A quantum Hall bilayer at total filling 2/5 of the n = 3 Landau level, with softened Coulomb repulsion

Spin-polarized electrons, half in each of two infinite planes, are confined to the n = 3 Landau level, at total filling ν = 2/5, with no tunnelling. Lengths are in magnetic lengths ℓ, and energies in e²/ℓ. The Coulomb law is softened over a length 2. The pair potential is v(r) = 1/√(r² + 4), with transform v̂(k) = 2π exp(−2k)/k. The level's form factor is F = 1 − (3/2)x + (3/8)x² − (1/48)x³, with x = k². Between the layers it is v_o = v(√(r² + d²)), for separations d = 0.3, 1 and 2. We bound ε, the least interaction energy per particle less the uniform mean field, in this projected model.

Bounds are rounded outwards: lower ones and their terms down, and upper ones (the trial states' energies) up. Gaps and percentages come from the printed numbers.

A particle has on average aₘ ≥ 0 partners of relative angular momentum m in its own layer, and bₘ ≥ 0 in the other. The guiding centres Rⱼ have three nonnegative structure factors s = ⟨|Σⱼσⱼ exp(ik·Rⱼ)|²⟩/N, averaged over angles. In s₊, σ = 1 and the mean density's peak is removed; in s₋, σ = ±1 by layer; and in sₓ, σ flips the layer. With [f] = ∫s f exp(−x/2) dx, x = k² and Laguerre's Lₘ(x),

aₘ = 2/5 − 2(−1)ᵐ + ([Lₘ]₊ + [Lₘ]₋)/2, bₘ = 2/5 + ([Lₘ]₊ − [Lₘ]₋)/2, [Lₘ]ₓ = (−1)ᵐ(2 − bₘ).

The last relation holds because swapping a pair's labels is, by the statistics, swapping its positions. Likewise aₘ = 0 for even m. With U_± = F²(v̂ ± v̂_o)/(8π), ε = ε₀ + ([U₊]₊ + [U₋]₋)/2, where ε₀ = −½∫(U₊ + U₋) exp(−x/2) dx = −0.13936, rounded down. Since s ≥ 0, any W ≤ U has [W] ≤ [U], and any Y ≥ 0 has [Y] ≥ 0. A certificate is a W whose moment the constraints bound from below. Interval arithmetic proves each inequality for all x > 0.

d = 0.3. No short certificate was found that gains much.

d = 1. No short certificate was found that gains much.

d = 2.
W₊ = 0.000314L₀ + 0.000007L₂ + 0.000103L₃ + 0.0001485L₄ + 0.0001695L₅ + 0.000117L₆ + 0.000059L₇ = 0.000918 − 0.0028795x + 0.005896x²/2 − 0.006797x³/6 + 0.004816x⁴/24 − 0.0021105x⁵/120 + 0.00053x⁶/720 − 0.000059x⁷/5040 ≤ U₊
W₋ = 0.000303L₀ − 0.000009L₂ + 0.000095L₃ + 0.0001465L₄ + 0.0001695L₅ + 0.000117L₆ + 0.000059L₇ = 0.000881 − 0.0028155x + 0.005844x²/2 − 0.006781x³/6 + 0.004814x⁴/24 − 0.0021105x⁵/120 + 0.00053x⁶/720 − 0.000059x⁷/5040 ≤ U₋

x | 0.5 | 0.8 | 1.5 | 2 | 4 | 4.2 | 7 | 9.8
U₊ | 0.01557 | 0.00006 | 0.00545 | 0.00608 | 0.00030 | 0.00013 | 0.00158 | 0.00120
W₊ | 0.00009 | −2×10⁻⁶ | 0.00030 | 0.00058 | 0.00025 | 0.00012 | −0.00018 | 0.00118
U₋ | 0.00443 | 0.00002 | 0.00255 | 0.00320 | 0.00021 | 0.00009 | 0.00126 | 0.00103
W₋ | 0.00007 | −3×10⁻⁶ | 0.00031 | 0.00059 | 0.00020 | 0.00007 | −0.00033 | 0.00101

So [W₊]₊ + [W₋]₋ = 0.000978 − 0.001836ν + 0.000011b₀ + 0.000016b₂ + 0.000198a₃ + 0.000008b₃ + 0.000002b₄ + 0.000339a₅ + 0.000118a₇, and ε ≥ −0.13936 + 0.00012 = −0.13924.

Upper bounds come from Hartree–Fock states. In a coherent one every electron is in the layers' even superposition, and in a staggered one each layer has its own shifted copy of the pattern.

State | d = 0.3 | d = 1 | d = 2
coherent uniform occupation | −0.0556 | −0.0543 | −0.0513
coherent stripes | −0.1317 (period 7.2) | −0.1289 (period 7.2) | −0.1221 (period 7.2)
coherent triangular Wigner crystal | −0.1323 | −0.1296 | −0.1230
coherent triangular crystal of 2-particle bubbles | −0.1318 | −0.1292 | −0.1227
coherent triangular crystal of 3-particle bubbles | −0.1337 | −0.1308 | −0.1240
coherent triangular crystal of 4-particle bubbles | −0.1338 | −0.1309 | −0.1241
coherent triangular crystal of 5-particle bubbles | −0.1313 | −0.1286 | −0.1221
staggered stripes | −0.1312 (period 14.2) | −0.1256 (period 8.8) | −0.1253 (period 7.8)
staggered triangular Wigner crystal | −0.1320 | −0.1318 | −0.1314
staggered square Wigner crystal | −0.1322 | −0.1321 | −0.1318
staggered square crystal of 2-particle bubbles | −0.1326 | −0.1325 | −0.1322

Optimized lower bounds follow, first from the pair constraints up to a given m, and last with one group of them left out.

Constraints | d = 0.3 | d = 1 | d = 2 | Time
s ≥ 0 alone | −0.1394 | −0.1394 | −0.1394 | –
m ≤ 1 | −0.1394 | −0.1394 | −0.1394 | 0.2 s
m ≤ 3 | −0.1394 | −0.1394 | −0.1394 | 0.2 s
m ≤ 5 | −0.1394 | −0.1394 | −0.1394 | 0.2 s
m ≤ 7 | −0.1394 | −0.1393 | −0.1393 | 0.3 s
m ≤ 11 | −0.1394 | −0.1391 | −0.1389 | 0.5 s
m ≤ 15 | −0.1393 | −0.1391 | −0.1389 | 0.6 s
m ≤ 19 | −0.1393 | −0.1391 | −0.1389 | 0.8 s
m ≤ 19 without the statistics' zeros | −0.1393 | −0.1391 | −0.1389 | –
m ≤ 18 without aₘ ≥ 0 | −0.1394 | −0.1394 | −0.1394 | –
m ≤ 19 without bₘ ≥ 0 | −0.1394 | −0.1392 | −0.1389 | –
m ≤ 19 without sₓ ≥ 0 | −0.1393 | −0.1391 | −0.1389 | –

With gaps relative to the best trial energy:
At d = 0.3, −0.1393 ≤ ε ≤ −0.1338 (4.1%).
At d = 1, −0.1391 ≤ ε ≤ −0.1325 (5.0%).
At d = 2, −0.1389 ≤ ε ≤ −0.1322 (5.1%).

The first amplitudes at the relaxations' optima are uncertified, and 0 means under 0.0005. They're left out for d = 0.3.

m | 0 | 1 | 2 | 3 | 4 | 5 | 6 | 7
pseudopotential Vₘ in a layer | 0.266 | 0.246 | 0.231 | 0.219 | 0.208 | 0.198 | 0.188 | 0.179
d = 1, Vₘ across | 0.254 | 0.236 | 0.223 | 0.211 | 0.201 | 0.191 | 0.182 | 0.174
d = 1, aₘ | 0 | 0.83 | 0 | 0 | 0 | 0 | 0 | 0
d = 1, bₘ | 0 | 1.44 | 0 | 0 | 0.78 | 0 | 0 | 0
d = 2, Vₘ across | 0.227 | 0.214 | 0.203 | 0.194 | 0.185 | 0.177 | 0.170 | 0.163
d = 2, aₘ | 0 | 0.81 | 0 | 0 | 0 | 0 | 0 | 0
d = 2, bₘ | 0 | 1.59 | 0 | 0 | 0 | 0.05 | 0.94 | 0